An expectation value from energy bounds for a quadratic-plus-sextic potential on the line

(a) A particle on the line has H = −d²/dx² + V with V = x⁶/4 − 2x² (ħ²/2m = 1). E₀ is its lowest energy. Enclose ⟨x²⟩₀, the average in the eigenstate of energy E₀.
(b) E₀ is its lowest energy among odd states. Enclose ⟨|x|⟩₀, the average in the eigenstate of energy E₀. The rest is as in (a).

Bounds are rounded outwards (lower ones down, upper ones up). Gaps and percentages come from the rounded numbers as printed.

(a) The ground state has no node, so work among even states. By symmetry all formulas are written for x > 0.

If H + λO ≥ e, then E₀ + λ⟨O⟩₀ ≥ e. With an upper bound on E₀, each sign of λ bounds ⟨O⟩₀ from one side. Here O = x². Take ψ = (1 + 3x²/2)φ with φ = e^(−7x²/8), so that ψ′/φ = 5x/4 − 21x³/8. Averaging over the normalized φ², ⟨xⁿ⁺²⟩/⟨xⁿ⟩ = 2(n + 1)/7, so ⟨x²⟩ = 2/7, ⟨x⁴⟩ = 12/49, ⟨x⁶⟩ = 120/343, ⟨x⁸⟩ = 240/343 and ⟨x¹⁰⟩ = 4320/2401. Then
  norm = ⟨9x⁴/4 + 3x² + 1⟩ = 27/49 + 6/7 + 1 = 118/49
  kinetic = ⟨441x⁶/64 − 105x⁴/16 + 25x²/16⟩ = 135/56 − 45/28 + 25/56 = 5/4
  potential = ⟨9x¹⁰/16 + 3x⁸/4 − 17x⁶/4 − 6x⁴ − 2x²⟩ = 2430/2401 + 180/343 − 510/343 − 72/49 − 4/7 = −4780/2401
and E₀ ≤ (5/4 − 4780/2401)/(118/49) = −7115/23128 < −0.307. That decimal is used below.

For real W(x), integrating ‖ψ′ + Wψ‖² by parts gives H = A†A + U, with A = d/dx + W and U = V + W′ − W² (W(0) = 0 leaves no boundary term). As A†A ≥ 0, H ≥ inf U, and a number lies under U if the difference can be written with no negative term.

With λ = 1, V becomes x⁶/4 − x². For W = 17x³/40 + 11x/40,
  W′ = 51x²/40 + 11/40 and W² = 289x⁶/1600 + 187x⁴/800 + 121x²/1600
  U = 111x⁶/1600 − 187x⁴/800 + 319x²/1600 + 11/40
  U − 11/40 = 111x⁶/1600 − 187x⁴/800 + 319x²/1600 = (111/1600)x²(x² − 187/111)² + 11x²/4440 ≥ 0
so H + O ≥ 11/40 = 0.275. Hence ⟨O⟩₀ ≥ (11/40 + 0.307) = 291/500 = 0.582.

With λ = −1, V becomes x⁶/4 − 3x². For W = x³/3 + 9x²/10 − 43x/30,
  W′ = x² + 9x/5 − 43/30 and W² = x⁶/9 + 3x⁵/5 − 131x⁴/900 − 129x³/50 + 1849x²/900
  U = 5x⁶/36 − 3x⁵/5 + 131x⁴/900 + 129x³/50 − 3649x²/900 + 9x/5 − 43/30
  U + 43/30 = x(x − 9/8)²[(5/36)x(x − 9/4)² + (27/80)(x − 41/20)² + 203x/57600 + 3/32000] + (1/512)x(x − 31/20)² + 37x²/737280 + x/10240 ≥ 0
so H − O ≥ −43/30 > −1.434. Hence ⟨O⟩₀ ≤ (−43/30 + 0.307)/(−1) = 3379/3000 < 1.127.

So 0.582 ≤ ⟨x²⟩₀ ≤ 1.127, a gap of 67% of the observable's standard deviation (0.816). Numerically (uncertified) ⟨x²⟩₀ ≈ 0.8097. On the same scale the lower bound misses it by 28%, and the upper by 39%.

(b) Writing ψ = xf(|x|) makes f a radial function in 3 dimensions, with ∇²f = f″ + 2f′/x and weight x². Below, x stands for |x|.

Here O = x. Take f = (1 + 4x²/3)φ with φ = e^(−x²), so that f′/φ = 2x/3 − 8x³/3. Averaging over the normalized φ², ⟨xⁿ⁺²⟩/⟨xⁿ⟩ = (n + 3)/4, so ⟨x²⟩ = 3/4, ⟨x⁴⟩ = 15/16, ⟨x⁶⟩ = 105/64, ⟨x⁸⟩ = 945/256 and ⟨x¹⁰⟩ = 10395/1024. Then
  norm = ⟨16x⁴/9 + 8x²/3 + 1⟩ = 5/3 + 2 + 1 = 14/3
  kinetic = ⟨64x⁶/9 − 32x⁴/9 + 4x²/9⟩ = 35/3 − 10/3 + 1/3 = 26/3
  potential = ⟨4x¹⁰/9 + 2x⁸/3 − 119x⁶/36 − 16x⁴/3 − 2x²⟩ = 1155/256 + 315/128 − 4165/768 − 5 − 3/2 = −1901/384
and E₀ ≤ (26/3 − 1901/384)/(14/3) = 1427/1792 < 0.797. That decimal is used below.

For real W(x), integrating ‖f′ + Wf‖² by parts gives H = A†A + U, with A = d/dx + W and U = V + div W − W², where div W = W′ + 2W/x (it is enough to treat f that vanish near x = 0).

With λ = 3, V becomes x⁶/4 − 2x² + 3x. For W = 11x³/30 + x/2 + 4/15,
  div W = 11x²/6 + 3/2 + 8/(15x) and W² = 121x⁶/900 + 11x⁴/30 + 44x³/225 + x²/4 + 4x/15 + 16/225
  U = 26x⁶/225 − 11x⁴/30 − 44x³/225 − 5x²/12 + 41x/15 + 643/450 + 8/(15x)
  x(U − 37/10) = 26x⁷/225 − 11x⁵/30 − 44x⁴/225 − 5x³/12 + 41x²/15 − 511x/225 + 8/15 = (x − 1/2)²[(x − 3/2)²(26x³/225 + 104x²/225 + 127x/150 + 10559/183600) + (6889/7344)(x − 1143/830)²] + (1/10)(x − 3/4)² ≥ 0
so H + 3O ≥ 37/10 = 3.7. Hence ⟨O⟩₀ ≥ (37/10 − 0.797)/3 = 2903/3000 > 0.967.

With λ = −3, V becomes x⁶/4 − 2x² − 3x. For W = x³/2 − x/6,
  div W = 5x²/2 − 1/2 and W² = x⁶/4 − x⁴/6 + x²/36
  U = x⁴/6 + 17x²/36 − 3x − 1/2
  U + 19/6 = x⁴/6 + 17x²/36 − 3x + 8/3 = (x − 3/2)²(x²/6 + x/2 + 37/504) + (32/21)(x − 41/32)² ≥ 0
so H − 3O ≥ −19/6 > −3.167. Hence ⟨O⟩₀ ≤ (−19/6 − 0.797)/(−3) = 11891/9000 < 1.322.

So 0.967 ≤ ⟨|x|⟩₀ ≤ 1.322, a gap of 93% of the observable's standard deviation (0.382). Numerically (uncertified) ⟨|x|⟩₀ ≈ 1.1051. On the same scale the lower bound misses it by 36%, and the upper by 57%.